A Peierls distortion of the t–J model on the chain at n = 1/2

Spin-½ electrons move on an infinite one-dimensional lattice with sites A and B in each cell, and the operators c are projected so that no site is doubly occupied. Each cell's bonds, with the far end's cell offset in brackets, are A–B, B–A(1). Each site has two bonds.

  H = Σ_bonds [−t T_ij + J(S_i·S_j − (1/4) n_i n_j)],

with T_ij = Σ_σ (c†_iσ c_jσ + h.c.), n_i = n_i↑ + n_i↓ and S_i the spin at i. Here t = 1 and J = 0.2. There are n = 1/2 electrons per site, or 1 per cell, and e is the ground-state energy per site. A static distortion multiplies t by 1 + u on A–B, and by 1 − u on B–A(1), at an elastic cost Ku² per site, with |u| ≤ 1. For which K does the minimum of Φ = e(u) + Ku² provably lie at u ≠ 0, and where?

Bounds on e, Φ and |u| are rounded outwards (lower ones down, upper ones up), and the limits on K down. Gaps come from the printed numbers.

Lower bounds come from Anderson's argument. In a symmetry-averaged state equivalent terms have equal means, so one cell of H − μ Σ n_i has the same mean as any cluster operator h with the same total coefficient for each type of term. That mean is at least the lowest level of h over all particle numbers. All sites are equivalent. At u ≠ 0 only the symmetries that keep the distortion count, so some types split. The coefficients are optimized on the sites A0 B0 A1 B1 A2, and then on A0 B0 A1 B1 A2 B2 A3 B3 A4 B4, there with T_ij and S_i·S_j allowed on further pairs, in 9 s a point. Sites are named by position, so B1 is site B of cell 1. Upper bounds are from matrix-product states of bond dimension up to 56. The gap between the two is given relative to the energy 0.6452 that the undistorted trial state gains over uncorrelated sites, filled at random. At u = 0 these have energy −0.0125.

At u = 0, with sites numbered from 1 as listed, the coefficients on five sites, at μ = −0.14, round to
  h = −0.68(T_12 + T_45)/2 − 1.32(T_23 + T_34)/2 + 0.25(S_1·S_2 + S_4·S_5)/2 + 0.15(S_2·S_3 + S_3·S_4)/2 + 0.02(n_1 n_2 + n_4 n_5)/2 − 0.12(n_2 n_3 + n_3 n_4)/2 + 0.04(n_1 + n_5)/2 + 0.15(n_2 + n_4)/2 + 0.09 n_3.
With 0, 1, 2, … electrons the lowest levels are about 0.00, −0.92, −1.239, −1.240, −0.96, −0.03. The proved minimum gives e ≥ [−1.2404 − 0.14]/2 = −0.6902. A separate certificate, not shown, has less rounded coefficients, and its own minimum over all particle numbers gives −0.6898.

At u = 0.5, the coefficients on five sites, at μ = −0.134, round to
  h = −0.427 T_12 − 1.073 T_34 − 0.274 T_23 − 0.226 T_45 + 0.159 S_1·S_2 + 0.041 S_3·S_4 + 0.118 S_2·S_3 + 0.082 S_4·S_5 − 0.34 n_1 n_2 + 0.29 n_3 n_4 − 0.029 n_2 n_3 − 0.021 n_4 n_5 + 0.202 n_1 + 0.251 n_2 − 0.097 n_3 − 0.112 n_4 + 0.024 n_5.
The levels are about 0.00, −1.23, −1.458, −1.458, −1.27, −0.04. The proved minimum gives e ≥ [−1.4582 − 0.134]/2 = −0.7961. A separate certificate with less rounded coefficients gives −0.7960.

The table's other lower bounds, including all those on 10 sites, come from separate certificates that are not shown. Unless stated otherwise, what follows uses the better lower bound in each row.
u | lower bound, 5 sites | lower bound, 10 sites | upper bound | gap
0 | −0.6898 | −0.6687 | −0.6577 | 1.7%
0.1 | −0.6947 | −0.6750 | – | –
0.2 | −0.7089 | −0.6927 | −0.6884 | 0.67%
0.3 | −0.7314 | −0.7193 | −0.7171 | 0.34%
0.4 | −0.7609 | −0.7524 | −0.7511 | 0.20%
0.5 | −0.7960 | −0.7901 | −0.7892 | 0.14%
0.6 | −0.8356 | −0.8313 | −0.8305 | 0.12%
0.8 | −0.9241 | −0.9212 | −0.9205 | 0.11%
1 | −1.0211 | −1.0183 | – | –

The lattice distorts if some trial state has Φ below the lower bound at u = 0:
  u = 0.2: (−0.6687 + 0.6884)/0.2² proves it for K < 0.492
  u = 0.3: (−0.6687 + 0.7171)/0.3² proves it for K < 0.537
  u = 0.4: (−0.6687 + 0.7511)/0.4² proves it for K < 0.515
  u = 0.5: (−0.6687 + 0.7892)/0.5² proves it for K < 0.482
  u = 0.6: (−0.6687 + 0.8305)/0.6² proves it for K < 0.449
  u = 0.8: (−0.6687 + 0.9205)/0.8² proves it for K < 0.393
So u ≠ 0 for every K < 0.537. The bound from five sites would reach K < 0.397. If the trial energy at u = 0 were exact, the limit would be 0.767.

A symmetry reverses u, and e is concave in u since H is linear in it. So between grid points e lies above the chords of the lower bounds. At K = 0.43 the best trial state has Φ ≤ −0.7511 + 0.43 × 0.4² ≤ −0.6823.
range of u | slope of the chord | Φ is at least | verdict
0 to 0.1 | −0.063 | −0.6711 | excluded
0.1 to 0.2 | −0.177 | −0.6755 | excluded
0.2 to 0.3 | −0.266 | −0.6806 | excluded
0.3 to 0.4 | −0.331 | −0.6837 | possible
0.4 to 0.5 | −0.377 | −0.6843 | possible
0.5 to 0.6 | −0.412 | −0.6826 | possible
0.6 to 0.8 | −0.4495 | −0.6765 | excluded
0.8 to 1 | −0.4855 | −0.6460 | excluded
Solving for the crossings, and rounding outwards, leaves 0.32 ≤ |u| ≤ 0.52.

At K = 0.3, u = 0.8 gives Φ ≤ −0.7285, which leaves 0.67 ≤ |u| ≤ 0.86. At K = 0.9, u = 0 gives Φ ≤ −0.6577, which leaves |u| ≤ 0.2. At K = 3, u = 0 gives Φ ≤ −0.6577, which leaves |u| ≤ 0.08.